C–H stretches of ethyl thiocyanate with 3 quanta

In ethyl thiocyanate (SMILES CCSC#N), with the dihedral C–C–S–C near 180°, take 3 C–H bonds that share their C atom, namely those of the CH₃ group, and no other motion. With Δrᵢ a bond's extension and Morse parameters a = 1.93 Å⁻¹, let xᵢ = aᵢΔrᵢ ∈ ℝ, pᵢ = −i∂/∂xᵢ and yᵢ = 1 − exp(−xᵢ). Masses, angles and B3LYP/def2-SVP force constants, rounded, give in cm⁻¹

H = 67.5(p₁² + p₂² + p₃²) − 3.29p₁p₂ − 3.21(p₁p₃ + p₂p₃) + 35800(y₁² + y₂²) + 35900y₃² + 300y₁y₂ + 310(y₁y₃ + y₂y₃).

With eigenvalues E₀ ≤ E₁ ≤ … counted by multiplicity, enclose the cluster E₁₀ to E₁₉, in which the bonds share 3 quanta. All claims are about this model, not about experiment.

Bounds, including derived ones and the highest Ritz value, are rounded outwards (lower ones down, upper ones up), and the fraction paid for each cross term is rounded up. Percentages come from the printed numbers.

Uncoupled, the Morse levels are 3109.019(v + ½) − 67.5(v + ½)² for bonds 1, 2 and 3113.358(v + ½) − 67.5(v + ½)² for bond 3. In products of those states the cluster's diagonal energies are 13134.3 for |300⟩, |030⟩; 13405.4 for |210⟩, |120⟩; 13409.8 for |201⟩, |021⟩; 13545.4 for |111⟩; 13414.2 for |102⟩, |012⟩; 13147.3 for |003⟩. Moving one quantum gives elements such as ⟨300|H|210⟩ = −47.2, ⟨300|H|201⟩ = −45.6, ⟨210|H|201⟩ = −28.3, ⟨210|H|120⟩ = −54.7 and ⟨210|H|111⟩ = −38.6; for harmonic bonds 1 and 2 with a single quantum it would be −1.645·23.03 + 150/23.03 = −31.4, where 23.03 is √(35800/67.5). The eigenvalues of this block are the usual local-mode estimate, and are not bounds.

To count levels, pay for each cross term out of its two squares (2|ab| ≤ a² + b²). That leaves (0.951, 0.951, 0.952) of the pᵢ² terms and 0.99 of the yᵢ² terms, so H is at least a sum of Morse oscillators with levels 3016.694(v + ½) − 64.1925(v + ½)² for bonds 1, 2 and 3022.492(v + ½) − 64.26(v + ½)² for bond 3. It gives E₁₀ ≥ 12759.5, which is 349 too low. But it has just 20 states with at most 3 quanta, and the lowest of the others, |040⟩, proves E₂₀ ≥ 15262.7.

That is 1680 above the highest Ritz value in those 20 products, 13583.00, so Temple's inequality, with that Ritz vector's variance, gives E₁₉ ≥ 13574.89. For the other levels it would divide by spacings inside the cluster. Lehmann's method needs only the outer gap: if (H − λ)(H − 15262.7) is negative on a j-dimensional space, then E_(20−j) > λ. The table gives the distance between Lehmann's and Ritz's bounds before rounding (but with their floating-point margins), for three levels and for the widest in the cluster, which is also given relative to the cluster's spread of 472.

quanta in the basis | functions | E₀ | E₁₀ | E₁₉ | widest | widest/spread | time
≤ 3 | 20 | 0.0038 | 9.2 | 8.0 | 16 | 3.4% | 40 ms
≤ 5 | 56 | 4.7×10⁻⁵ | 1.5 | 1.2 | 2.4 | 0.51% | 70 ms
≤ 7 | 120 | 1.7×10⁻⁶ | 0.029 | 0.024 | 0.033 | 0.0070% | 200 ms
≤ 9 | 220 | 8.3×10⁻⁷ | 0.0011 | 0.00067 | 0.0012 | 0.00025% | 700 ms

The best enclosures are 4614.58915 ≤ E₀ ≤ 4614.58916 and the following. The last column is the Ritz state's weight on products with all quanta in one bond, uncertified.

level | enclosure | block's eigenvalue | which is | weight
E₁₀ | [13108.5924, 13108.5936] | 13111.73 | too high | 0.89
E₁₁ | [13116.6559, 13116.6571] | 13119.61 | too high | 0.95
E₁₂ | [13127.5187, 13127.5199] | 13130.49 | too high | 0.94
E₁₃ | [13309.5287, 13309.5300] | 13313.37 | too high | 0.12
E₁₄ | [13368.1083, 13368.1094] | 13371.25 | too high | 0.03
E₁₅ | [13372.4706, 13372.4716] | 13375.62 | too high | 0.03
E₁₆ | [13458.4726, 13458.4735] | 13460.48 | too high | 0.02
E₁₇ | [13459.4670, 13459.4679] | 13461.45 | too high | 0.02
E₁₈ | [13491.5843, 13491.5850] | 13493.30 | too high | 4×10⁻⁵
E₁₉ | [13580.6121, 13580.6129] | 13582.73 | too high | 0.003

The same calculation encloses the lower clusters. The lowest 3 levels of a cluster span [87.818, 87.819] with 1 quantum, [46.380, 46.381] with 2 and [18.925, 18.928] with 3. So for these C–H bonds the span provably shrinks from 1 to 3 quanta.

Gaps and ratios use the printed bounds unless stated. Intermediate decimals and uncertified values are each rounded from full precision.